Cutting a C₂₃H₁₇ anion with four hexagons into fragments: lower bounds in the Hubbard model

The neutral parent is C₂₃H₁₇, with the SMILES [CH](C=Cc1ccccc1)c1cccc2c1ccc1ccccc12. Its 23 carbons, numbered in that order, have one π orbital each, and the 26 bonds are 1–2–…–9, 10–11–…–23, 1–10, 4–9, 10–15, 14–23 and 18–23. The Hamiltonian is H = −t Σ hᵢⱼ + U Σ nᵢ↑nᵢ↓, where hᵢⱼ = Σσ (c†ᵢσ cⱼσ + h.c.) hops along a bond. Here t = 1 and U = 4, so energies are in units of t.

We bound E₀, the lowest energy of this finite lattice model with 24 π electrons, using interacting pieces of at most six atoms.

Bounds are rounded outwards (lower ones down, upper ones up). Gaps and percentages come from the printed numbers.

From above, the best determinant found, which breaks spin symmetry with |n↑ − n↓| up to 0.77, gives −8.905 and a matrix-product state of bond dimension 300 gives E₀ ≤ −12.090, with a hopping energy of −25.7. For a lower bound, put xᵢ = nᵢ − 1 and qᵢ = xᵢ²/2. Since Σxᵢ = 1, the on-site terms equal 4Σqᵢ + 2, and any multiple μ(Σxᵢ − 1) can be subtracted. If H is cut into pieces, E₀ is at least the sum of their lowest eigenvalues, each taken over all electron numbers N and spins S (Anderson's bound).

Start with the stars (an atom and its neighbours). Each term is shared equally among those of the 23 pieces that contain it. Here μ = 1.2, which leaves a constant of 3.2. Like pieces share a row.

piece | how many | N, S | energy ≥
−0.5(h₁₂ + h₂₃) + (4/3)(q₁ + q₂ + q₃) − 0.4(x₁ + x₂ + x₃) | 7 | 4, 0 | −0.817
−0.5(h₁₂ + h₁,₁₀) + (4/3)(q₁ + q₂) + q₁₀ − 0.4(x₁ + x₂) − 0.3x₁₀ | 10 | 4, 0 | −0.853
−0.5(h₁,₁₀ + h₁₀,₁₁ + h₁₀,₁₅) + (4/3)(q₁ + q₁₁) + q₁₀ + q₁₅ − 0.4(x₁ + x₁₁) − 0.3(x₁₀ + x₁₅) | 2 | 5, 1/2 | −1.118
−0.5(h₃₄ + h₄₅ + h₄₉) + (4/3)(q₃ + q₅ + q₉) + q₄ − 0.4(x₃ + x₅ + x₉) − 0.3x₄ | 1 | 4, 1 | −1.089
−0.5(h₁₀,₁₅ + h₁₄,₁₅ + h₁₅,₁₆) + q₁₀ + q₁₄ + q₁₅ + (4/3)q₁₆ − 0.3(x₁₀ + x₁₄ + x₁₅) − 0.4x₁₆ | 3 | 5, 1/2 | −1.147

So E₀ ≥ 3.2 − 7×0.817 − 10×0.853 − 2×1.118 − 1.089 − 3×1.147 = −17.815. The pieces' ground states disagree: ⟨h₁₃,₁₄⟩ is 0.84 in {13, 14, 15, 23} but 1.30 in {12, 13, 14} (the symmetry-averaged trial state has 1.00), and ⟨q₁₃⟩ is 0.075 in {13, 14, 15, 23} but 0.225 in {11, 12, 13} (the trial state has 0.126). Moving a little of a term to the piece where it contributes the higher energy raises the sum.

The next table tunes the shares, then adds a free-electron piece that spans the whole graph (its minimum is −Σ|one-electron levels|), and then lets overlapping pieces trade terms Sᵢ·Sⱼ, xᵢxⱼ and longer hops that cancel in the sum. Each entry has its own tuned μ. A linking piece is a bond that those rings miss, with its neighbours if that makes at most six.

pieces | how many | atoms in each | equal | tuned | free piece | trades | gap/hopping energy | seconds
bonds | 26 | 2 | −29.64 | −29.53 | −22.55 | −22.55 | 41% | 6.2
stars | 23 | 3–4 | −17.46 | −15.73 | −15.73 | −15.56 | 14% | 12
connected triples | 35 | 3 | −19.25 | −17.86 | −17.40 | −17.14 | 20% | 17
hexagons with linking pieces | 8 | 4–6 | −15.63 | −14.73 | −14.59 | −14.37 | 8.9% | 29
connected sets of four | 54 | 4 | −19.05 | −15.01 | −15.01 | −14.51 | 9.4% | 130
bonds with all their neighbours | 26 | 4–6 | −17.11 | −14.66 | −14.66 | −14.09 | 7.8% | 82

For the bonds with all their neighbours, the three steps remove 49%, 0% and 11% of the equal shares' gap.

Here is a whole certificate on the hexagons with linking pieces, with the shares from the column “tuned” rounded. Here μ = 1.1, which leaves a constant of 3.1. A piece's slack is its mean in the trial state less its bound.

piece | copies | N, S | energy ≥ | slack
−0.5h₁₂ − 0.7h₂₃ − 0.3h₃₄ + 0.8q₁ + 2.8q₂ + 2.1q₃ + 0.4q₄ − 0.3x₁ − 0.5x₂ − 0.6x₃ − 0.2x₄ | 1 | 5, 1/2 | −1.059 | 0.171
−0.1(h₁₂ + h₂₃) + 0.3q₁ + 0.4q₂ + 0.1q₃ − 0.1(x₁ + x₂) | 1 | 3, 1/2 | −0.162 | 0.034
−0.4h₁₂ − h₁,₁₀ − 0.5h₁₀,₁₁ − 0.7h₁₀,₁₅ + 2.9q₁ + 0.5(q₂ + q₁₁) + 3.2q₁₀ + 0.8q₁₅ − 0.7(x₁ + x₁₀) − 0.3x₂ − 0.1(x₁₁ + x₁₅) | 1 | 5, 1/2 | −1.800 | 0.328
−0.2h₂₃ − 0.7h₃₄ − 0.4(h₄₅ + h₄₉) + 0.3q₂ + 1.8q₃ + 2.3q₄ + 0.4(q₅ + q₉) − 0.2x₂ − 0.5x₃ − 0.4x₄ − 0.1(x₅ + x₉) | 1 | 6, 1 | −1.187 | 0.226
−0.6(h₄₅ + h₄₉) − (h₅₆ + h₆₇ + h₇₈ + h₈₉) + 1.3q₄ + 3.6(q₅ + q₉) + 4(q₆ + q₇ + q₈) − 0.5x₄ − (x₅ + x₉) − 1.1(x₆ + x₇ + x₈) | 1 | 6, 0 | −3.259 | 0.111
−0.5h₁₀,₁₁ − 0.3(h₁₀,₁₅ + h₁₄,₁₅) − (h₁₁,₁₂ + h₁₂,₁₃ + h₁₃,₁₄) + 0.8q₁₀ + 3.5q₁₁ + 4(q₁₂ + q₁₃) + 1.7q₁₄ + q₁₅ − 0.4x₁₀ − x₁₁ − 1.1(x₁₂ + x₁₃) − 0.6x₁₄ − 0.3x₁₅ | 1 | 7, 1/2 | −2.824 | 0.369
−0.7h₁₄,₁₅ − (h₁₄,₂₃ + h₁₅,₁₆ + h₁₆,₁₇ + h₁₇,₁₈) − 0.6h₁₈,₂₃ + 2.3q₁₄ + 2.2(q₁₅ + q₁₈) + 4(q₁₆ + q₁₇) + 2.6q₂₃ − 0.5(x₁₄ + x₁₈) − 0.7x₁₅ − 1.1(x₁₆ + x₁₇) − 0.4x₂₃ | 1 | 6, 0 | −3.891 | 1.056
−(h₁₈,₁₉ + h₁₉,₂₀ + h₂₀,₂₁ + h₂₁,₂₂ + h₂₂,₂₃) − 0.4h₁₈,₂₃ + 1.8q₁₈ + 4(q₁₉ + q₂₀ + q₂₁ + q₂₂) + 1.4q₂₃ − 0.6x₁₈ − 1.1(x₁₉ + x₂₀ + x₂₁ + x₂₂) − 0.7x₂₃ | 1 | 6, 0 | −3.749 | 0.445

So E₀ ≥ 3.1 − 1.059 − 0.162 − 1.800 − 1.187 − 3.259 − 2.824 − 3.891 − 3.749 = −14.831. The slacks add up to 2.740, which is this certificate's gap up to rounding, and 39% of that lies in the piece on {14, 15, 16, 17, 18, 23}. The best entry in the table of all the cuts gives −14.09 ≤ E₀ ≤ −12.090.